Temple's inequality by Wick ordering in two dimensions

A particle in two dimensions has H = −∇² + V with V = x⁴/2 + x²y²/4 + y⁴/2 + x²y/5 + x² (ħ²/2m = 1). E₀ is its lowest energy. Enclose E₀ from the mean and variance of H in a Gaussian.

Bounds are rounded outwards (lower ones down, upper ones up), and energy variances are rounded up. Gaps and percentages come from the rounded numbers as printed.

The ground state is unchanged by every reversal of coordinates that keeps V; let E₁ be the next such level. With V₀ = 16x²/9 + 16y²/9,
  V − V₀ = (1/2)(x² + 11y²/60 + 7y/60 − 31/36)² + (3479/7200)(y² − 11y/497 − 2525/1491)² + (1/15)(xy + 5x/8)² + 11x²/192 + (41/4260)(y + 821/246)² − 6113/3280
V₀'s first such excited state is the one that grows as y times its Gaussian, at 4/3 + 4/3 + 8/3 = 16/3, so E₁ ≥ 16/3 − 6113/3280 > 17/5 = ρ. If E₁ ≥ ρ, then (H − E₀)(H − ρ) ≥ 0, so a state of mean energy η < ρ and variance σ² gives Temple's bounds η − σ²/(ρ − η) ≤ E₀ ≤ η.

If a Gaussian φ² gives x the variance α, the Wick powers :x²: = x² − α, :x³: = x³ − 3αx and :x⁴: = x⁴ − 6αx² + 3α² are orthogonal, with ⟨(:xⁿ:)²⟩ = n!αⁿ. Mixed powers are their products. In them, the constant term of Hφ/φ is η and the rest gives σ².

Take φ = e^(−x² − y²/2), with variances (1/4, 1/2). Then
  Hφ/φ = x⁴/2 + x²y²/4 + y⁴/2 + x²y/5 − 3x² − y² + 3
    = (1/2):x⁴: + (1/4):x²y²: + (1/2):y⁴: + (1/5):x²y: − (17/8):x²: + (9/16):y²: + (1/20):y: + 9/4
  σ² = (1/2)²(3/32) + (1/4)²(1/16) + (1/2)²(3/2) + (1/5)²(1/16) + (17/8)²(1/8) + (9/16)²(1/2) + (1/20)²(1/2) ≤ 1.13
with 50% of that from :x²:. So η = 9/4 and E₀ ≥ 9/4 − 1.13/(17/5 − 9/4) = 583/460 > 1.267.

Take φ = e^(−3x²/4 − 5y²/8), with variances (1/3, 2/5). Then
  Hφ/φ = x⁴/2 + x²y²/4 + y⁴/2 + x²y/5 − 5x²/4 − 25y²/16 + 11/4
    = (1/2):x⁴: + (1/4):x²y²: + (1/2):y⁴: + (1/5):x²y: − (3/20):x²: − (67/240):y²: + (1/15):y: + 1289/600
  σ² = (1/2)²(8/27) + (1/4)²(16/225) + (1/2)²(384/625) + (1/5)²(4/45) + (3/20)²(2/9) + (67/240)²(8/25) + (1/15)²(2/5) ≤ 0.268
with 57% of that from :y⁴:. So η = 1289/600 and E₀ ≥ 1289/600 − 0.268/(17/5 − 1289/600) > 1.934.

So 1.934 ≤ E₀ ≤ 2.149, a gap of 10% of the zero-point energy. Numerically (uncertified) E₀ ≈ 2.1212. On the same scale the lower bounds 1.267 and 1.934 miss it by 40% and 8.8%, and the upper bounds 2.250 and 2.149 by 6.1% and 1.3%.